Lehmann's bounds on two ¹Σ⁺ levels of LiH₂³⁺ (line with spacings R and 3R/2, R = 1.25 bohr)

Two electrons move in the continuum around fixed nuclei: H(1), H(2) and Li lie on a line in that order, with spacings R and 3R/2, where R = 1.25. In atomic units Ĥ = h₁ + h₂ + 1/r₁₂, with h = −∇²/2 − 1/r_H(1) − 1/r_H(2) − 3/r_Li. Energies omit the nuclear repulsion, 1/1.25 + 3/1.875 + 3/3.125 = 3.36. The point group is C∞v, of whose rotations about the z axis only multiples of 45° are used to sort the states. In the sector ¹Σ⁺ (totally symmetric), the levels are E₀ ≤ E₁ ≤ …, with each multiplet counted once. Enclose the lowest few together.

Energy bounds are rounded outwards (lower ones and ρ down, upper ones up), and certified gaps are rounded up. The height above E₀ and its percentage come from the printed bounds.

The states of h below −0.64 are counted by the eigenvalues above 1 of its Birman–Schwinger kernel. Expanding that in 1950 Sturmians, with a bound on the rest, shows that eigenvalue number 28 is at most 0.977, so there are only 27: 9×σ + 5×π + 3×δ + φ. Gaussian orbitals |i⟩ approximate those, and 2×π + 4×σ more allow for correlation. Bounds on their residuals prove h ≥ Σ eᵢ|i⟩⟨i| − 0.64(1 − P), where P projects on all 35. These are the main ones used below, with their radius about the centre of charge, their mean inverse distance from each kind of centre (which shows where they sit) and their e:

orbital | √⟨r²⟩ | ⟨1/r_H(1)⟩ | ⟨1/r_H(2)⟩ | ⟨1/r_Li⟩ | e
1σ | 1.14 | 0.32 | 0.54 | 2.99 | −5.359
2σ | 1.45 | 0.79 | 1.30 | 0.61 | −2.708
3σ | 2.07 | 0.98 | 0.71 | 0.61 | −1.855
4σ | 2.4 | 0.26 | 0.37 | 0.80 | −1.718
5σ | 2.9 | 0.44 | 0.63 | 0.42 | −1.276
6σ | 3.1 | 0.53 | 0.46 | 0.46 | −0.979
7σ | 4.3 | 0.31 | 0.30 | 0.34 | −0.901

Without repulsion a configuration has its bare energy, the sum of its e. A state with an electron outside P is only known to lie above −5.359 − 0.64 = −5.999, a ceiling on every bound from these orbitals. Bazley's projection restores part of the repulsion: by Cauchy–Schwarz, 1/r₁₂ is at least the operator that is (Q r₁₂ Q)⁻¹ on a set Q of configurations and 0 elsewhere, so that replacement lowers every level.

Alone in Q, a configuration is lifted by 1/⟨r₁₂⟩, which is less than its true ⟨1/r₁₂⟩, while the others stay at their bare energies. The lowest few are:

sector | configuration | bare | ⟨r₁₂⟩ | bare + 1/⟨r₁₂⟩ | ⟨1/r₁₂⟩
¹Σ⁺ | (1σ)² | −5.359 − 5.359 = −10.718 | 0.7322 | −9.35 | 1.87
¹Σ⁺ | 1σ 2σ | −5.359 − 2.708 = −8.067 | 2.070 | −7.58 | 0.612
¹Σ⁺ | 1σ 3σ | −5.359 − 1.855 = −7.214 | 2.469 | −6.81 | 0.615
¹Σ⁺ | 1σ 4σ | −5.359 − 1.718 = −7.077 | 1.854 | −6.54 | 0.758
¹Σ⁺ | 1σ 5σ | −5.359 − 1.276 = −6.635 | 3.003 | −6.30 | 0.423
¹Σ⁺ | 1σ 6σ | −5.359 − 0.979 = −6.338 | 3.370 | −6.04 | 0.454
¹Σ⁺ | 1σ 7σ | −5.359 − 0.901 = −6.260 | 3.932 | −6.01 | 0.338

That projection supplies a ρ ≤ Eₙ. Take the lowest n Ritz functions ψ of K correlated Gaussians, with upper bounds λ and residuals r = (Ĥ − λ)ψ. If their matrix of (Ĥ − x)(Ĥ − ρ) has k negative eigenvalues, then at least k levels lie between x and ρ, so Eₙ₋ₖ > x. That is Lehmann's bound. Even with half its kinetic energy, h is certified to stay above −10.9. So with T the electrons' kinetic energy and any s > 0, Ĥ + c ≥ (T + s)/2 for c = 21.8 + s/2. Dividing the product by Ĥ + c gives a weighted bound, in which (ρ + c)μ takes the place of ‖r‖² when x is near λ, for a certified μ ≥ 2⟨r|(T + s)⁻¹|r⟩. For comparison, "one by one" estimates the gap from applying that to single functions from the top down, each taking as its ρ the better of the result for the level above and Bazley's bound on it.

¹Σ⁺ has 13·14/2 (σ⊗σ) + 7·8/2 (π⊗π) + 3·4/2 (δ⊗δ) + 1·2/2 (φ⊗φ) = 126 configurations. With Q made from the lowest orbitals:

orbitals | size of Q | E₀ ≥ | E₁ ≥ | E₂ ≥
1 | 1 | −9.353 | −8.067 | −7.214
2 | 3 | −9.342 | −7.574 | −7.214
4 | 4 | −9.339 | −7.573 | −7.214
5 | 7 | −9.331 | −7.552 | −7.077
8 | 13 | −9.303 | −7.551 | −6.742
13 | 22 | −9.302 | −7.549 | −6.740
18 | 47 | −9.289 | −7.545 | −6.716
27 | 67 | −9.288 | −7.544 | −6.716
31 | 94 | −9.255 | −7.535 | −6.688
35 | 126 | −9.151 | −7.528 | −6.682

Take n = 2, ρ = −6.682, s = 5 and c = 24.3. In brackets is each Ritz value's gap to its weighted lower bound, with both rounded outwards:

K | λ₀ | λ₁ | seconds
8 | −8.960 (1.062) | −7.417 (2.273) | 0.4
16 | −8.996 (0.174) | −7.486 (0.954) | 0.9
32 | −9.004 (0.040) | −7.509 (0.170) | 1.8
64 | −9.0059 (0.0040) | −7.513 (0.019) | 4.8
128 | −9.00615 (0.00023) | −7.5134 (0.0018) | 15
256 | −9.006166 (0.000025) | −7.51350 (0.00020) | 53

At K = 256, the certified gaps compare with the estimates from the matrix's diagonal alone:

level | ‖r‖²/(ρ − λ) | unweighted gap | μ(ρ + c)/(ρ − λ) | weighted gap | one by one
E₀ | 0.399/2.324166 ≈ 0.17 | 0.18 | 3.21×10⁻⁶·17.618/2.324166 ≈ 2.4×10⁻⁵ | 0.000025 | 3.6×10⁻⁵
E₁ | 0.420/0.83150 ≈ 0.51 | 0.51 | 8.70×10⁻⁶·17.618/0.83150 ≈ 0.00018 | 0.00020 | 0.00018

level | leading configurations (uncertified) | best enclosure | height above E₀
E₀ | (1σ)² 96% | [−9.006191, −9.006166] | —
E₁ | 1σ 2σ 92%, 1σ 3σ 5% | [−7.51370, −7.51350] | [1.492466, 1.492691] (±0.0075%)